Classical spins with off-diagonal and single-ion terms on the honeycomb lattice, with J₁, Γ₁, J₂ and A

The infinite honeycomb lattice consists of the integer points (x, y) with x − y not divisible by 3, with metric R² = x² + xy + y². Each site has a classical unit vector S in three dimensions, and each pair of class 1 has the energy J₁ S·S′ − Γ₁ n_αn_β(S_αS′_β + S_βS′_α) and each pair of class 2 has the energy J₂ S·S′. For the separation (x, y) from S to S′, n is the shortest integer vector along (x + y, −x, −y), and α, β are the axes on which n is not zero. Each site adds A(S_x + S_y + S_z)².

class | R² | example | pairs per site
1 | 1 | (1,0) to (0,1) | 3/2
2 | 3 | (2,0) to (0,1) | 3

Bound the ground-state energy per site, E₀, for (J₁, Γ₁, J₂, A) = (−6, −5, 1, 1), (1, 5, −2, 2), (−6, −2, 3, −1) and (−1, 5, 1, −1).

Decimal bounds are rounded outwards (lower ones down, upper ones up). Gaps come from the printed bounds.

The Luttinger–Tisza method relaxes |S| = 1 on every site to ⟨|S|²⟩ = 1 on average. The energy is then a quadratic form in Fourier modes, so E₀ ≥ min λ(k), where λ is the lowest eigenvalue of Λ = ½ Σ M e^(ik·r), summed over the separations r from one sublattice to another, with M the matrix of a bond S·MS′ (and twice the single-ion matrix at r = 0). Here k·r = ux + vy, and the sublattices are those of (0,1) and (1,0). The nonzero upper entries are
Λ(1x,1x) = Λ(1y,1y) = Λ(1z,1z) = Λ(2x,2x) = Λ(2y,2y) = Λ(2z,2z) = J₂(cos(2u−v) + cos(u+v) + cos(u−2v)) + A
Λ(1x,1y) = Λ(1x,1z) = Λ(1y,1z) = Λ(2x,2y) = Λ(2x,2z) = Λ(2y,2z) = A
Λ(1x,2x) = Λ(1y,2y) = Λ(1z,2z) = (1/2)J₁(e^(i(u−v)) + e^(iv) + e^(−iu))
Λ(1x,2y) = Λ(1y,2x) = (1/2)Γ₁ e^(−iu)
Λ(1x,2z) = Λ(1z,2x) = (1/2)Γ₁ e^(iv)
Λ(1y,2z) = Λ(1z,2y) = (1/2)Γ₁ e^(i(u−v))

Symmetric points of the zone, with some exact eigenvalues, are:
k₁ = (0°, 0°): (Γ₁ + 6J₂ − 3J₁)/2 (×2), (3J₁ − Γ₁ + 6J₂)/2 (×2), (6J₂ + 6A − 3J₁ − 2Γ₁)/2, (3J₁ + 2Γ₁ + 6J₂ + 6A)/2
k₂ = (120°, 0°): (−2Γ₁ − 3J₂)/2, (2Γ₁ − 3J₂)/2, and four more
k₃ = (120°, 60°): (−J₁ − Γ₁ − 2J₂)/2, (J₁ + Γ₁ − 2J₂)/2, and four more

For (−6, −5, 1, 1), the largest singular value of M is 11 in class 1 and 1 in class 2, and the single-ion term is at least 0, so term by term E₀ ≥ −(3/2)·11 − 3·1 = −39/2.
In floating point, λ = −8, −13/2, −13/2 at the symmetric points. The least found is −8, at k₁. A grid of N steps along each reciprocal period misses at most B(2π/N)²/8, where B sums bounds on Λ's second derivatives in those phases. With B = 97/9, the grids N = 8, 64, 8192 (refined only where needed, in interval arithmetic) each have the least λ = −8, and so prove E₀ ≥ −8.84, −8.013, −8.0001, in 0.2 s.
Parallel spins along (1,1,1) have energies per site, coupling by coupling, of (−9, −5, 3, 3) and E = −8. So −8.0001 ≤ E₀ ≤ −8. Relative to the size of the upper bound, the gaps were 144% (terms) and 0.0013% (Luttinger–Tisza, all from the grid and rounding).

For (1, 5, −2, 2), the largest singular value of M is 6 in class 1 and 2 in class 2, and the single-ion term is at least 0, so term by term E₀ ≥ −(3/2)·6 − 3·2 = −15.
Here λ = −7, −2, −2.1189 at the symmetric points. The least found is −7.1007, at k = (12.6°, 0°). With B = 103/9, the grids N = 8, 64, 8192 have the least λ = −7, −7.0984, −7.10069, and so prove E₀ ≥ −7.89, −7.113, −7.1007, in 0.2 s. The eigenvector there is elliptical, with axis ratio 0.51 on the first sublattice.
Noncoplanar spins, optimized in the 36-site cell with periods (1,1), (27,−27) (directions not listed), have energies (1.24453, −2.78452, −5.90958, 0.43394) and E ≤ −7.0156. So −7.1007 ≤ E₀ ≤ −7.0156. The gaps were 114% (terms) and 1.2% (Luttinger–Tisza).

For (−6, −2, 3, −1), the largest singular value of M is 8 in class 1 and 3 in class 2, and the single-ion term is at least −3, so term by term E₀ ≥ −(3/2)·8 − 3·3 − 3 = −24.
Here λ = −5, −7.8028, −9.8284 at the symmetric points. The least found is −9.8641, at k = (103.8°, 51.9°). With B = 154/9, the grids N = 8, 64, 8192 have the least λ = −9.8284, −9.8636, −9.86409, and so prove E₀ ≥ −11.2, −9.885, −9.8641, in 0.7 s. The eigenvector there is elliptical, with axis ratio 0.041 on the first sublattice.
Collinear spins with periods (1,1), (3,−3), pointing along [−707,−500,−500] at (1,0), (2,0); [707,500,500] at (0,1), (0,2), have energies (−3, −0.9141, −3, −2.9143) and E ≤ −9.8284. So −9.8641 ≤ E₀ ≤ −9.8284. The gaps were 144% (terms) and 0.36% (Luttinger–Tisza).

For (−1, 5, 1, −1), the largest singular value of M is 6 in class 1 and 1 in class 2, and the single-ion term is at least −3, so term by term E₀ ≥ −(3/2)·6 − 3·1 − 3 = −15.
Here λ = −7/2, −13/2, −7 at the symmetric points. The least found is −7, at k₃. With B = 67/9, the grids N = 8, 64, 8192 each have the least λ = −7, and so prove E₀ ≥ −7.58, −7.0090, −7.0001, in 0.3 s.
Collinear spins with periods (1,1), (3,−3), pointing along [−853,1279,1279] at (1,0), (2,0); [853,−1279,−1279] at (0,1), (0,2), have energies (−1/2, −4.7731148, −1, −0.7268851) and E ≤ −6.9999. So −7.0001 ≤ E₀ ≤ −6.9999. The gaps were 114% (terms) and 0.0029% (Luttinger–Tisza, all from the grid and rounding).